Handy–Bessis bounds for the well 0.1 exp(2x) − exp(x) + 2 exp(−x) + exp(−2x)

A particle on the whole line has H = p² + V, with V = 0.1 exp(2x) − exp(x) + 2 exp(−x) + exp(−2x) and ħ = 2m = 1. Bound the lowest level, E₀.

Bounds, including derived ones, are rounded outwards (lower ones down, upper ones up). Widths and widening factors come from the printed numbers, and keep two significant digits.

In z = eˣ the potential is 0.1z² − z + 2z⁻¹ + z⁻², and a prime is d/dx = z d/dz. The lowest state has no node, so μₜ = ∫zᵗψ dx are the moments of a positive measure. For a test function h, (H − E)h = R with
  R = −h″ + (0.1z² − z + 2z⁻¹ + z⁻² − E)h.
At E = E₀, ∫Rψ dx = 0. Taking h = zᵗ for any integer t gives
  0.1μₜ₊₂ − μₜ₊₁ − [t² + E]μₜ + 2μₜ₋₁ + μₜ₋₂ = 0
With μ₀ = 1, in terms of E, μ₁, μ₋₁ and μ₂,
  μ₋₂ = E + μ₁ − 2μ₋₁ − 0.1μ₂
  μ₋₃ = 1 − 2E − 2.1μ₁ + 5μ₋₁ + Eμ₋₁ + 0.2μ₂
  μ₃ = −20 + 10μ₁ + 10Eμ₁ − 10μ₋₁ + 10μ₂
  μ₋₄ = −2.1 + 8E + E² + 8.2μ₁ + Eμ₁ − 17μ₋₁ − 4Eμ₋₁ − 0.8μ₂ − 0.1Eμ₂

Their Hankel matrix must be positive, also when weighted by z. Where that fails, some h has R > 0, which the integral above forbids at E₀. At E = −1.3,
  h = z² − 40z + 463 − 460z⁻¹ + 200z⁻²
  h″ = 4z² − 40z − 460z⁻¹ + 800z⁻²
  R = 0.1z⁴ − 5z³ + 83.6z² − 519z + 1002.9 + 548z⁻¹ − 997z⁻² − 60z⁻³ + 200z⁻⁴
R is positive for z > 0, with minimum 2.8 at z ≈ 5.32. As h > 0 too, the local energy E + R/h exceeds E, and E₀ > −1.3 (Barta).
At E = −1.3,
  h = z⁴ + 3000z³ − 50000z² − 1000000z + 23500000 − 30000000z⁻¹ + 20000000z⁻² − 4000000z⁻³ + 500000z⁻⁴
  h″ = 16z⁴ + 27000z³ − 200000z² − 1000000z − 30000000z⁻¹ + 80000000z⁻² − 36000000z⁻³ + 8000000z⁻⁴
  R = 0.1z⁶ + 299z⁵ − 8014.7z⁴ − 73098z³ + 3491001z² − 26897000z + 60500000 + 16600000z⁻¹ − 86450000z⁻² + 40300000z⁻³ + 4650000z⁻⁴ − 3000000z⁻⁵ + 500000z⁻⁶
R is positive for z > 0, with minimum 2.7×10⁵ at z ≈ 5.01. Also h > 0, so E₀ > −1.3.
At E = 4,
  h = z³ − 100z² + 3300z − 32000 + 38000z⁻¹ − 14000z⁻² + 2000z⁻³
  h″ = 9z³ − 400z² + 3300z + 38000z⁻¹ − 56000z⁻² + 18000z⁻³
  R = 0.1z⁵ − 11z⁴ + 417z³ − 5698z² + 19101z + 95100 − 236500z⁻¹ + 154000z⁻² − 16000z⁻³ − 10000z⁻⁴ + 2000z⁻⁵
R is positive for z > 0, with minimum 1500 at z ≈ 0.892. Here h changes sign at z ≈ 0.807 and 14.0. Kept only where h < 0, so that hR < 0, the test function is a trial state of energy below E, so E₀ < 4.
The table has the best bounds found as more moments are used, each with an exactly checked h. Diagonalization guides the search for E. The interval's width is relative to the first excitation energy, E₁ − E₀ ≈ 3.32.

moments | matrix size | E₀ | width | seconds
z⁻² to z² | 3 | ≥ −2.1 | — | 0.03
z⁻³ to z³ | 4 | ≥ −2.1 | — | 0.05
z⁻⁴ to z⁴ | 5 | ≥ −1.3 | — | 0.05
z⁻⁵ to z⁵ | 6 | [−1.3, 2.7] | 1.2 | 0.07
z⁻⁶ to z⁶ | 7 | [−1.0, 2.1] | 0.93 | 0.07
z⁻⁷ to z⁷ | 8 | [−0.73, 0.8] | 0.46 | 0.08
z⁻⁸ to z⁸ | 9 | [−0.65, 0.11] | 0.23 | 0.09
z⁻¹⁰ to z¹⁰ | 11 | [−0.40, −0.21] | 0.057 | 0.1
z⁻¹² to z¹² | 13 | [−0.309, −0.274] | 0.011 | 0.2
z⁻¹⁴ to z¹⁴ | 15 | [−0.2887, −0.2836] | 0.0015 | 0.3
z⁻¹⁶ to z¹⁶ | 17 | [−0.2855, −0.28466] | 2.5×10⁻⁴ | 0.4

With moments from z⁻¹⁰ to z¹⁰: leaving out the matrix weighted by z widens the interval to [−0.9, 18.6], by a factor of 100.

Let E* be the lowest level for V = 0.1 exp(2x) − exp(x) + exp(−x) + exp(−2x). With test functions h,
  R = −h″ + (0.1z² − z + z⁻¹ + z⁻² − E)h
  0.1μₜ₊₂ − μₜ₊₁ − [t² + E]μₜ + μₜ₋₁ + μₜ₋₂ = 0
  μ₋₂ = E + μ₁ − μ₋₁ − 0.1μ₂
  μ₋₃ = 1 − E − 1.1μ₁ + 2μ₋₁ + Eμ₋₁ + 0.1μ₂
  μ₃ = −10 + 10μ₁ + 10Eμ₁ − 10μ₋₁ + 10μ₂
At E = −1.6,
  h = z² − 40z + 460 − 400z⁻¹ + 200z⁻²
  h″ = 4z² − 40z − 400z⁻¹ + 800z⁻²
  R = 0.1z⁴ − 5z³ + 83.6z² − 523z + 1117 − 20z⁻¹ − 420z⁻² − 200z⁻³ + 200z⁻⁴
R is positive for z > 0, with minimum 7.2 at z ≈ 5.09. Also h > 0, so E* > −1.6.
At E = 3,
  h = z³ − 100z² + 3300z − 33000 + 34000z⁻¹ − 10000z⁻² + 1000z⁻³
  h″ = 9z³ − 400z² + 3300z + 34000z⁻¹ − 40000z⁻² + 9000z⁻³
  R = 0.1z⁵ − 11z⁴ + 418z³ − 5899z² + 23101z + 67200 − 155600z⁻¹ + 70000z⁻² + 12000z⁻³ − 9000z⁻⁴ + 1000z⁻⁵
R is positive for z > 0, with minimum 330 at z ≈ 13.0. Here h changes sign at z ≈ 0.717 and 15.5, so E* < 3.
Moments from z⁻¹⁶ to z¹⁶ put E* in [−0.58742, −0.58680], and E* − E₀ in [−0.30276, −0.30130].